Gap of an XYZ ferromagnet at its factorizing field on the martini lattice

Spins ½ sit on the martini lattice, a honeycomb with every second site replaced by a triangle (each triangle site has 2 triangle bonds and 1 linking bond; each lone site has 3 linking bonds). H sums a term h over the bonds: P + Q on triangle bonds and (1/2)P + (1/2)Q on linking bonds, where P projects on 3|↑↑⟩ − 4|↓↓⟩ and Q on the singlet. Bound the least nonzero level Δ in the limit of large tori.

All bounds are rounded outwards (lower ones down, upper ones up). The percentage width comes from the printed bounds.

In Pauli matrices, h = 1/2 − (49/100)XX′ − (1/100)YY′ − (7/100)(Z + Z′) on triangle bonds and h = 1/4 − (49/200)XX′ − (1/200)YY′ − (7/200)(Z + Z′) on linking bonds. The two uniform products of |↑⟩ ± (√3/2)|↓⟩ have zero energy, and overlap by 1/7 per site. This H also governs the second moments of a random circuit of Haar gates on sites of dimension 7.

Upper bounds. Call one ground state's spin 0 and the orthogonal spin 1. Then h on triangle bonds gives 01 the energy 49/50 and 11 the energy 1/25, with amplitude −1/50 for 01 ↔ 10 and −2√3/25 for 01 ↔ 11; h on linking bonds gives 01 the energy 49/100 and 11 the energy 1/50, with amplitude −1/100 for 01 ↔ 10 and −√3/25 for 01 ↔ 11. Waves of a few flips become orthogonal to both ground states on large tori. One flip spread evenly over all sites costs 3/2 × 24/25 + 3/2 × 12/25 = 54/25. The normalized uniform waves of one flip on triangle sites, one flip on lone sites, two on triangle bonds and two on linking bonds have the matrix [[241/100,−√3/100,−4√3/25,−√3/25], [−√3/100,147/100,0,−3/25], [−4√3/25,0,147/50,0], [−√3/25,−3/25,0,74/25]], whose lowest level gives Δ ≤ 1.46. The best one-flip Bloch wave found gives Δ ≤ 1.47. Bloch waves of all configurations within 1, 2, 3 moves of one flip (10, 29, 97 per cell, 0.07 s) give 1.46, 1.43, 1.41, and 1.0% of the best one's weight is on single flips. Allowing up to 5 moves gains nothing in the first 3 digits.

Lower bounds come from H² ≥ γH. In H², products of disjoint bonds are ≥ 0, and adjacent ones obey {h,h′} ≥ −c(h + h′), with c set by the worse parity sector of three spins:
linking then linking, on ↑↑↑, ↓↓↑, ↓↑↓, ↑↓↓: h + h′ = [[36,−24,0,−24], [−24,57,−25,0], [0,−25,50,−25], [−24,0,−25,57]]/100, {h,h′} = [[648,−1032,1200,−1032], [−1032,1600,−1425,1201], [1200,−1425,1250,−1425], [−1032,1201,−1425,1600]]/10000, c = 7/100
linking then triangle, on ↑↑↑, ↓↓↑, ↓↑↓, ↑↓↓: h + h′ = [[54,−24,0,−48], [−24,82,−50,0], [0,−50,75,−25], [−48,0,−25,89]]/100, {h,h′} = [[648,−1032,1200,−1032], [−1032,1600,−1425,1201], [1200,−1425,1250,−1425], [−1032,1201,−1425,1600]]/5000, c = 7√2/100 ≤ 0.099
triangle then triangle, on ↑↑↑, ↓↓↑, ↓↑↓, ↑↓↓: h + h′ = [[36,−24,0,−24], [−24,57,−25,0], [0,−25,50,−25], [−24,0,−25,57]]/50, {h,h′} = [[648,−1032,1200,−1032], [−1032,1600,−1425,1201], [1200,−1425,1250,−1425], [−1032,1201,−1425,1600]]/2500, c = 7/50
Also h² = h on triangle bonds and h² = (1/2)h on linking bonds. So the weakest bonds, the linking ones, are left with γ = 1/2 − 2 × 0.099 − 2 × 0.07, and Δ ≥ 0.162.

Knabe's argument squares the star of bonds at each site, which counts each adjacent pair once and each h² twice. The star of 3 at triangle sites has gap ≥ 0.486 and the star of 3 at lone sites has gap (75 − √821)/100 ≥ 0.463. Then the weakest bonds, the triangle ones, are left with γ = 0.486 + 0.486 − 1 ≈ −0.028, which proves nothing.
The triangles of bonds have gap 43/25. Square each instead, correct the count of h², and pay c for the adjacent pairs left over. Then the weakest bonds, the linking ones, are left with γ = 1/2 − 2 × 0.099 − 2 × 0.07, and Δ ≥ 0.162.

A semidefinite program instead splits H² − γH, sharing out its nearby products and each P and Q among clusters so that every cluster's operator is ≥ 0:
clusters added | shapes so far | unknown weights | Δ ≥ | seconds
three connected sites | 3 | 8 | 0.333 | 0.03
a site with its neighbours and all their mutual bonds | 5 | 21 | 0.450 | 0.06
all connected sets of 4 | 7 | 36 | 0.450 | 0.09
all connected sets of 5 | 12 | 95 | 0.456 | 0.2
Without the products of disjoint bonds, the last row would give 0.453.

So 0.456 ≤ Δ ≤ 1.41, a width of 68% of the upper bound.